Weighted clusters for the spin-1/2 XXZ model on a bond-depleted simple cubic lattice, J = (1, 0.2, 1), Δ = −0.5

Spins 1/2 sit on an infinite simple cubic lattice with 1/6 of its bonds removed. Its 3D cell has eight sites (A1 to A8), and A3(0,0,−1) is A3 shifted by (0,0,−1) cells. Each cell's 20 bonds form three symmetry classes:
class 1, J₁ = 1: A1–A3, A1–A3(0,0,−1), A2–A5, A2–A5(0,0,−1), A4–A8, A4–A8(0,−1,0), A6–A7, A6–A7(0,1,0) (making chains)
class 2, J₂ = 0.2: A1–A2, A3–A5, A4–A7, A6–A8 (making dimers)
class 3, J₃ = 1: A1–A4, A1–A6(1,−1,0), A2–A7(1,0,0), A2–A8, A3–A7, A3–A8(1,−1,1), A4–A5(−1,0,−1), A5–A6 (making chains)
H = Σ J (SˣᵢSˣⱼ + SʸᵢSʸⱼ + Δ SᶻᵢSᶻⱼ) counts each bond once, with Δ = −0.5 and ħ = 1. Bound the ground-state energy per site, e.

Bounds are rounded outwards (lower ones down, upper ones up), and a tiny safety margin can shift even round values. Unless stated otherwise, gaps and percentages come from the printed numbers.

Let t₁, t₂, t₃ be the means of ⟨SˣSˣ + SʸSʸ⟩ over each class and z₁, z₂, z₃ those of ⟨SᶻSᶻ⟩ over each class. Then e = t₁ + 0.1 t₂ + t₃ − 0.5 z₁ − 0.05 z₂ − 0.5 z₃. One bond splits by its total Sᶻ, with levels −0.375, 0.625, −0.125 in classes 1 and 3; −0.075, 0.125, −0.025 in class 2. Term by term, e ≥ −2 × 0.375 − (1/2) × 0.075 = −0.7875.

Any state bounds e from above. These repeat a unit along the given cell vectors, perhaps with commuting or disjoint gates on top, so that interval arithmetic can evaluate them on the infinite lattice.
optimized unit | repeated by | e ≤
eight unentangled spins | (1,0,0) (0,1,0) (0,0,1) | −0.525 + 10⁻⁶
eight spins with 20 commuting gates exp(−iθSᶻSᶻ), one a bond, in local axes | (1,0,0) (0,1,0) (0,0,1) | −0.5347
one 16-site cluster | (2,−1,1) (0,1,0) (0,0,1) | −0.5317
one 16-site cluster joined by four 4-site gates | (2,−1,1) (0,1,0) (0,0,1) | −0.5349

For Anderson's cluster bound, spread one cell's total couplings, 8 for t₁, 0.8 for t₂, 8 for t₃, −4 for z₁, −0.4 for z₂ and −4 for z₃, over the matching terms in a cluster, to make an operator W. Averaged over its symmetry copies, ⟨W⟩ = 8e in the ground state, so e ≥ λ/8 for its lowest eigenvalue λ. The weights can be tuned, and other terms added with weights that cancel over equivalent places, since neither changes that average. These are six of 50 clusters tried with tuned weights, each the best trade-off of bound and simplicity in its size range, except III, picked as a weaker contrast:
I, A1 with its five neighbours: A1, A2, A3, A3(0,0,−1), A4, A6(1,−1,0)
II, A1 with its five neighbours and two further sites: A1, A2, A3, A3(0,0,−1), A4, A6(1,−1,0), A7, A8(1,−1,0)
III, a square with four of its twelve neighbours: A1, A2, A5, A3, A4, A6, A7, A8
IV, A1 with its five neighbours and four further sites: A1, A2, A3, A3(0,0,−1), A4, A6(1,−1,0), A8, A7(1,0,0), A8(0,−1,0), A7(1,−1,0)
V, A1 with its five neighbours and six further sites: A1, A2, A3, A3(0,0,−1), A4, A6(1,−1,0), A5, A5(0,0,−1), A8, A7(1,0,0), A8(0,−1,0), A7(1,−1,0)
VI, a class-2 bond with its eight neighbours and four further sites: A1, A2, A3, A5, A3(0,0,−1), A5(0,0,−1), A4, A8, A7(1,0,0), A6(1,−1,0), A4(0,1,0), A6(1,0,0), A8(0,−1,0), A7(1,−1,0)

The table has certified lower bounds on e, with the number of free weights in brackets. The gap is from a row's best bound to the best trial state's energy, relative to that energy's magnitude, 0.5349.
cluster | sites | bonds by class | equal weights | tuned weights | added pair terms | added four-site terms | gap | seconds
I | 6 | 2+1+2 | −0.5795 | none free | −0.5790 (2) | none free | 8.2% | 0.3
II | 8 | 2+3+4 | −0.5732 | −0.5685 (4) | −0.5667 (8) | −0.5667 (12) | 5.9% | 0.6
III | 8 | 4+4+4 | −0.5834 | none free | none free | none free | 9.1% | 0.3
IV | 10 | 6+1+4 | −0.5675 | −0.5621 (6) | −0.5595 (20) | not run | 4.6% | 1
V | 12 | 8+3+4 | −0.5614 | −0.5580 (10) | −0.5552 (36) | not run | 3.8% | 3
VI | 14 | 10+3+4 | −0.5586 | −0.5551 (6) | −0.5522 (16) | not run | 3.2% | 8
On VI, tuned weights close 15% of the gap from −0.5586 and added pair terms 12%. The 6 sites of I beat the 8 of III by 0.0044.

Number the sites of V from 1 to 12. Each row's terms share its weight evenly.
for | terms | equal weight | mean in a ground state of that W | tuned weight
t₁ | 1–3, 1–4 | 2 | −0.281 | 1
t₁ | 2–7, 2–8 | 2 | −0.280 | 1.6
t₁ | 5–9, 6–10 | 2 | −0.271 | 4.1
t₁ | 5–11, 6–12 | 2 | −0.308 | 1.3
t₂ | 1–2 | 4/15 | −0.239 | 1.3
t₂ | 3–7, 4–8 | 8/15 | −0.282 | −0.5
t₃ | 1–5, 1–6 | 4 | −0.290 | 5.8
t₃ | 2–9, 2–10 | 4 | −0.303 | 2.2
z₁ | 1–3, 1–4 | −1 | −0.035 | 0.6
z₁ | 2–7, 2–8 | −1 | −0.035 | −0.8
z₁ | 5–9, 6–10 | −1 | −0.032 | −3.3
z₁ | 5–11, 6–12 | −1 | −0.060 | −0.5
z₂ | 1–2 | −2/15 | −0.008 | −0.8
z₂ | 3–7, 4–8 | −4/15 | −0.037 | 0.4
z₃ | 1–5, 1–6 | −2 | −0.046 | −3.4
z₃ | 2–9, 2–10 | −2 | −0.056 | −0.6
Equal weights let t₁ be −0.308 on 5–11 but −0.271 on the equivalent 5–9. Tuning gives these two terms the weights 0.65 and 2.1, and both means become −0.283 in a mixture of the tuned W's lowest states. For total Sᶻ = 0, 1, 2, 3, 4, W's lowest levels are −4.4640, −4.4305, −4.3212, −4.1116, −3.7395, and no other sector goes below the least of them. With these rounded weights, interval Cholesky factorization proves W ≥ −4.4641, so e ≥ −0.5581. The table's −0.5580 comes from a separate certificate, with the weights tuned to seven decimals.

That optimum still tells apart operators that the lattice makes equivalent. Added terms equalize the sets (a), (b) and (c) in turn, each the best of up to four tried, using seven of the 26 further free weights.
set | added terms | mean just before its turn | weight
(a) | SˣSˣ + SʸSʸ on 3–4 | 0.291 | 0.13
(a) | SˣSˣ + SʸSʸ on 7–8 | 0.313 | 0.31
(a) | SˣSˣ + SʸSʸ on 9–11, 10–12 | 0.274 | −0.44
(b) | SˣSˣ + SʸSʸ on 1–11, 1–12 | 0.257 | −0.91
(b) | SˣSˣ + SʸSʸ on 3–6, 4–5 | 0.270 | 0.31
(b) | SˣSˣ + SʸSʸ on 7–10, 8–9 | 0.271 | 0.6
(c) | SˣSˣ + SʸSʸ on 1–9, 1–10 | 0.259 | −0.66
(c) | SˣSˣ + SʸSʸ on 2–5, 2–6 | 0.260 | −0.33
(c) | SˣSˣ + SʸSʸ on 3–5, 4–6 | 0.274 | 0.34
(c) | SˣSˣ + SʸSʸ on 7–9, 8–10 | 0.277 | 0.65
The 16 earlier weights are now 3.63, 5.13, 0, −0.76, 1.8, −1, 3.88, 4.12, −1.82, −3.93, 0.58, 1.17, −1.13, 0.73, −1.74, −2.26. With this rounding, W ≥ −4.4461, so e ≥ −0.5558, a gain of 0.0023. With unrounded weights, the three steps bring 20%, 27% and 53% of the gain. The table's −0.5552 comes from a separate certificate, with all 36 free weights tuned to seven decimals.

The best lower bound is the table's entry for VI with added pair terms, whose certificate isn't printed. So −0.5522 ≤ e ≤ −0.5349, which is 0.0099 to 0.0272 below the unentangled state's −0.525. Quantum Monte Carlo on 1152 sites at temperature 1/40 gives an uncertified −0.5368 ± 0.0003, 89% of the way from the lower bound to the upper.
uncertified mean | optimum of cluster VI | best trial state | difference × coefficient in e
t₁ | −0.2780 | −0.2654 | 0.0126
t₂ | −0.2578 | −0.2465 | 0.0011
t₃ | −0.2823 | −0.2639 | 0.0184
z₁ | −0.0314 | −0.0199 | −0.0058
z₂ | −0.0140 | −0.0023 | −0.0006
z₃ | −0.0351 | −0.0181 | −0.0085
The last column adds up to 0.0172, which differs from cluster VI's gap of 0.0173 owing to rounding.

Retuning cluster V, without added terms, at other values of Δ gives these bounds, beside some of its uncertified means:
Δ | e ≥ | z₁ | z₂ | z₃
−1.1 | −0.5776 | 0.25 | 0.25 | 0.25
−0.9 | −0.5302 | −0.03 | −0.02 | −0.03
−0.7 | −0.5428 | −0.03 | −0.02 | −0.04
−0.3 | −0.5756 | −0.04 | −0.01 | −0.05
−0.1 | −0.5953 | −0.04 | −0.01 | −0.06
0.3 | −0.6407 | −0.05 | −0.01 | −0.07
Used as a trial state at another Δ, the original ground state has energy e + (z₁ + 0.1 z₂ + z₃)(Δ + 0.5), which can't be below that row's bound. Since e ≤ −0.5349, Δ = 0.3 gives z₁ + 0.1 z₂ + z₃ ≥ (−0.6407 + 0.5349)/0.8 ≥ −0.133 and Δ = −0.9 gives z₁ + 0.1 z₂ + z₃ ≤ (−0.5302 + 0.5349)/(−0.4) ≤ −0.011.